A ring of 25 squares around 2/5 of a flux quantum

· · A B C D · ·
E F G H I J K L
M N ○ ○ O P Q R
S T U V W X Y ·

A flux f = 2/5 threads the hole ○, and the lettered unit squares are field-free, with Neumann walls. Bound the lowest eigenvalue λ₁ of the continuum magnetic Laplacian.

Bounds, including those on the difference between two levels, are rounded outwards (lower ones down, upper ones up). Gaps and that difference come from the printed bounds.

For an upper bound, let ψ have constant modulus, and let its phase change only across the strips from the hole to the outside: U and V of length 1; AG, BH and MN of length 2; OPQR of length 4. They add like resistors, to Σ1/length = 15/4, so λ₁ ≤ (4π/5)²/(25×15/4) ≤ 0.0674.

From below, split ψ into its means on the squares and a remainder, which costs at least π². That gives 1/λ₁ ≤ 1/a + 1/π², where a is the lowest level of the squares' graph Laplacian, with the phase 4π/5 on TU. Less 0.0275, that matrix has these Gaussian pivots:

square | neighbours | diagonal | pivot
A | B G | 1.9725 | 1.972
B | A C H | 2.9725 | 2.466
C | B D I | 2.9725 | 2.567
D | C J | 1.9725 | 1.583
E | F M | 1.9725 | 1.972
F | E G N | 2.9725 | 2.466
G | A F H | 2.9725 | 1.935
H | B G I | 2.9725 | 1.685
I | C H J O | 3.9725 | 2.538
J | D I K P | 3.9725 | 2.613
K | J L Q | 2.9725 | 2.590
L | K R | 1.9725 | 1.586
M | E N S | 2.9725 | 2.322
N | F M T | 2.9725 | 1.704
O | I P W | 2.9725 | 2.435
P | J O Q X | 3.9725 | 2.874
Q | K P R Y | 3.9725 | 2.955
R | L Q | 1.9725 | 0.766
S | M T | 1.9725 | 1.355
T | N S U | 2.9725 | 1.063
U | T V | 1.9725 | 1.031
V | U W | 1.9725 | 1.003
W | O V X | 2.9725 | 1.559
X | P W Y | 2.9725 | 1.498
Y | Q X | 1.9725 | 1.6×10⁻⁵

All 25 are positive, so a > 0.0275 and λ₁ ≥ 0.0274. On Crouzeix–Raviart triangles of diameter h:

h | edges | Liu's bound | linear Ritz | gap/Ritz | time
1 | 165 | 0.0294 | 0.0352 | 16% | 20 ms
1/2 | 630 | 0.0309 | 0.0333 | 7.2% | 70 ms
1/4 | 2460 | 0.03164 | 0.03256 | 2.8% | 0.1 s
1/8 | 9720 | 0.03191 | 0.03228 | 1.1% | 0.4 s

Given Liu's bound on a higher level, Lehmann–Goerisch with quartic elements encloses two.

f | graph bound | given | λ₁ | λ₂ | strips' bound
1/10 | 0.00201 | λ₃ ≥ 0.399 | 0.002381 to 0.002382 | 0.1490 to 0.1491 | 4π²/9375 ≤ 0.00422
1/5 | 0.00790 | λ₃ ≥ 0.404 | 0.009310 to 0.009312 | 0.1355 to 0.1356 | 16π²/9375 ≤ 0.0169
3/10 | 0.0169 | λ₃ ≥ 0.41 | 0.01998 to 0.01999 | 0.1172 to 0.1173 | 12π²/3125 ≤ 0.0379
2/5 | 0.0274 | λ₃ ≥ 0.414 | 0.03208 to 0.03210 | 0.09939 to 0.09940 | 64π²/9375 ≤ 0.0674
9/20 | 0.0314 | λ₃ ≥ 0.415 | 0.03679 to 0.03680 | 0.09311 to 0.09313 | 27π²/3125 ≤ 0.0853
1/2 | 0.0330 | λ₃ ≥ 0.415 | 0.03866 to 0.03867 | 0.09071 to 0.09072 | 4π²/375 ≤ 0.106

At f = 1/2 they avoid crossing by 0.0520 to 0.0521, and the lower quartic state has these probabilities, in percent and uncertified:

  ·   · 3.8 4.6 5.5 6.1   ·   ·
1.1 1.6 3.1 4.4 5.4 6.1 6.8 7.3
0.8 0.7   ○   ○ 4.8 5.8 6.7 7.2
0.4 0.2 0.2 1.6 3.9 5.5 6.4   ·